Weighted clusters for the spin-1/2 Heisenberg model in a field on the stacked triangular lattice, J = (1, 1), h = 2

Spins 1/2 sit on the infinite stacked triangular lattice (identical layers directly above each other). Its 3D cell has one site (A), and A(1,0,0) is A shifted by (1,0,0) cells. Each cell's four bonds form two symmetry classes:
class 1, J₁ = 1: A–A(1,0,0), A–A(0,1,0), A–A(1,−1,0) (in a layer, making sheets)
class 2, J₂ = 1: A–A(0,0,1) (between layers, making chains)
H = Σ J Sᵢ·Sⱼ − h Σ Sᶻᵢ counts each bond once, with h = 2 and ħ = 1. Bound the ground-state energy per site, e.

Bounds are rounded outwards (lower ones down, upper ones up). Unless stated otherwise, gaps and percentages come from the printed numbers.

Let c₁, c₂ be the means of ⟨S·S⟩ over each class and m that of ⟨Sᶻ⟩ over the sites. Then e = 3c₁ + c₂ − 2m. Let each bond take the field 0.25 |J| from each end. One bond splits by its total Sᶻ, with levels −0.75, 0.25, 0, 0.5. Term by term, e ≥ −4 × 0.75 = −3.0000.

Any state bounds e from above. These repeat a unit along the given cell vectors, perhaps with commuting or disjoint gates on top, so that interval arithmetic can evaluate them on the infinite lattice.
optimized unit | repeated by | e ≤
six unentangled spins | (2,−1,0) (1,1,0) (0,0,2) | −0.7788
six spins with 24 commuting gates exp(−iθSᶻSᶻ), one a bond, in local axes | (2,−1,0) (1,1,0) (0,0,2) | −0.8873
one 6-site cluster | (2,−1,0) (1,1,0) (0,0,2) | −0.8287
one 6-site cluster joined by two 3-site gates | (2,−1,0) (1,1,0) (0,0,2) | −0.8592

For Anderson's cluster bound, spread one cell's total couplings, 3 for c₁, 1 for c₂ and −2 for m, over the matching terms in a cluster, to make an operator W. Averaged over its symmetry copies, ⟨W⟩ = e in the ground state, so e ≥ λ for its lowest eigenvalue λ. The weights can be tuned, and other terms added with weights that cancel over equivalent places, since neither changes that average. These are six of 39 clusters tried with tuned weights, each the best trade-off of bound and simplicity in its size range, except V, picked as a weaker contrast:
I, a class-2 bond with three of its 14 neighbours: A, A(0,0,1), A(−1,0,0), A(0,−1,0), A(−1,1,0)
II, A with six of its eight neighbours: A, A(0,−1,0), A(−1,1,0), A(0,1,0), A(1,−1,0), A(0,0,1), A(0,0,−1)
III, A with its eight neighbours: A, A(0,0,1), A(0,0,−1), A(1,0,0), A(−1,0,0), A(0,1,0), A(0,−1,0), A(1,−1,0), A(−1,1,0)
IV, A with its eight neighbours and two further sites: A, A(−1,0,0), A(0,−1,0), A(−1,1,0), A(1,0,0), A(0,1,0), A(1,−1,0), A(0,0,1), A(0,0,−1), A(−1,0,1), A(−1,0,−1)
V, a class-1 triangle with nine of its 15 neighbours: A, A(1,0,0), A(0,1,0), A(1,1,0), A(1,−1,0), A(−1,1,0), A(0,0,1), A(0,0,−1), A(1,0,1), A(1,0,−1), A(0,1,1), A(0,1,−1)
VI, a class-1 bond with its twelve neighbours: A, A(1,0,0), A(0,1,0), A(1,−1,0), A(−1,0,0), A(2,0,0), A(0,−1,0), A(1,1,0), A(−1,1,0), A(2,−1,0), A(0,0,1), A(0,0,−1), A(1,0,1), A(1,0,−1)

The table has certified lower bounds on e, with the number of free weights in brackets. The gap is from a row's best bound to the best trial state's energy, relative to that energy's magnitude, 0.8873.
cluster | sites | bonds by class | equal weights | tuned weights | added pair terms | added three-site terms | gap | seconds
I | 5 | 5+1 | −1.6359 | −1.2698 (5) | −1.2679 (11) | −1.2316 (21) | 39% | 0.2
II | 7 | 6+2 | −1.4643 | −1.1357 (3) | −1.1314 (5) | −1.1276 (6) | 27% | 1
III | 9 | 12+2 | −1.4506 | −1.0450 (3) | −1.0449 (5) | −1.0347 (9) | 17% | 2
IV | 11 | 14+4 | −1.3125 | −1.0356 (14) | −1.0222 (50) | −1.0011 (217) | 13% | 44
V | 12 | 15+6 | −1.2456 | −1.0492 (4) | −1.0468 (10) | −1.0270 (45) | 16% | 9
VI | 14 | 21+4 | −1.2861 | −1.0176 (10) | −1.0024 (40) | not run | 13% | 23
On IV, tuned weights close 65% of the gap from −1.3125, added pair terms 3.2% and added three-site terms 5.0%. The 11 sites of IV beat the 12 of V by 0.0259.

Number the sites of VI from 1 to 14. Each row's terms share its weight evenly.
for | terms | equal weight | mean in a ground state of that W | tuned weight
c₁ | 1–2 | 1/7 | −0.042 | 0.432
c₁ | 1–3, 1–4, 2–3, 2–4 | 4/7 | −0.156 | 1.046
c₁ | 1–5, 2–6 | 2/7 | −0.090 | 0.362
c₁ | 1–7, 1–9, 2–8, 2–10 | 4/7 | −0.105 | 0.705
c₁ | 3–8, 3–9, 4–7, 4–10 | 4/7 | −0.135 | 0.222
c₁ | 5–7, 5–9, 6–8, 6–10 | 4/7 | −0.312 | 0.208
c₁ | 11–13, 12–14 | 2/7 | 0.086 | 0.025
c₂ | 1–11, 1–12, 2–13, 2–14 | 1 | −0.446 | 1
m | 1, 2 | −2/7 | −0.220 | −1.107
m | 3, 4 | −2/7 | 0.317 | −0.235
m | 5, 6 | −2/7 | 0.167 | −0.101
m | 7, 8, 9, 10 | −4/7 | 0.239 | −0.224
m | 11, 12, 13, 14 | −4/7 | 0.379 | −0.333
Equal weights let m be −0.220 on site 1 but 0.379 on the equivalent site 11. Tuning gives these two terms the weights −0.55 and −0.083, and both means become 0.124 in a mixture of the tuned W's lowest states. For total Sᶻ = 1, 2, 3, 4, 5, W's lowest levels are −1.0175, −1.0176, −1.0176, −1.0079, −0.9867, and no other sector goes below the least of them. With these rounded weights, interval Cholesky factorization proves W ≥ −1.0176, so e ≥ −1.0176.

That optimum still tells apart operators that the lattice makes equivalent. Added terms equalize the sets (a), (b) and (c) in turn, each the best of up to four tried, using seven of the 30 further free weights.
set | added terms | mean just before its turn | weight
(a) | SˣSˣ + SʸSʸ on 1–6, 2–5 | −0.018 | 0.093
(a) | SˣSˣ + SʸSʸ on 3–7, 3–10, 4–8, 4–9 | −0.032 | −0.032
(a) | SˣSˣ + SʸSʸ on 7–10, 8–9 | −0.148 | −0.061
(b) | Sᶻ₁Sᶻ₆, Sᶻ₂Sᶻ₅ | 0.019 | 0.088
(b) | Sᶻ₃Sᶻ₁₀, Sᶻ₄Sᶻ₈, Sᶻ₃Sᶻ₇, Sᶻ₄Sᶻ₉ | −0.016 | −0.033
(b) | Sᶻ₇Sᶻ₁₀, Sᶻ₈Sᶻ₉ | −0.049 | −0.055
(c) | SˣSˣ + SʸSʸ on 1–13, 1–14, 2–11, 2–12 | 0.087 | −0.112
(c) | SˣSˣ + SʸSʸ on 3–11, 3–12, 3–13, 3–14, 4–11, 4–12, 4–13, 4–14 | 0.083 | −0.064
(c) | SˣSˣ + SʸSʸ on 5–11, 5–12, 6–13, 6–14 | 0.096 | 0.051
(c) | SˣSˣ + SʸSʸ on 7–11, 7–12, 8–13, 8–14, 9–11, 9–12, 10–13, 10–14 | 0.110 | 0.125
The 13 earlier weights are now 0.453, 1.041, 0.392, 0.752, 0.169, 0.16, 0.033, 1, −1.171, −0.211, −0.107, −0.169, −0.342. With this rounding, W ≥ −1.0092, so e ≥ −1.0092, a gain of 0.0084. With unrounded weights, the three steps bring 56%, 21% and 23% of the gain. The table's −1.0024 comes from a separate certificate, with all 40 free weights tuned to seven decimals.

The best lower bound is the table's entry for IV with added three-site terms, whose certificate isn't printed. So −1.0011 ≤ e ≤ −0.8873, which is 0.1085 to 0.2223 below the unentangled state's −0.7788. Diagonalizing 16 sites with periods (2,−2,−1) (1,2,−1) (1,0,2) gives an uncertified −0.8375, which the upper bound rules out for the infinite lattice.
uncertified mean | optimum of cluster IV | best trial state | difference × coefficient in e
c₁ | −0.1487 | −0.1196 | 0.0873
c₂ | −0.3200 | −0.2656 | 0.0544
m | 0.1175 | 0.1315 | −0.0280
The last column adds up to 0.1137, which differs from cluster IV's gap of 0.1138 owing to rounding.

Retuning cluster IV, without added terms, at other values of h gives these bounds, beside its uncertified means:
h | e ≥ | c₁ | c₂ | m
0.5 | −0.9136 | −0.18 | −0.37 | 0.03
1 | −0.9381 | −0.17 | −0.36 | 0.06
1.5 | −0.9787 | −0.16 | −0.34 | 0.10
2.5 | −1.1068 | −0.14 | −0.29 | 0.16
3 | −1.1926 | −0.12 | −0.26 | 0.19
4 | −1.4181 | −0.07 | −0.18 | 0.26
Used as a trial state at another h, the original ground state has energy e + (−m)(h − 2), which can't be below that row's bound. Since e ≤ −0.8873, h = 4 gives m ≤ (−1.4181 + 0.8873)/(−2) ≤ 0.266 and h = 0.5 gives m ≥ (−0.9136 + 0.8873)/1.5 ≥ −0.018.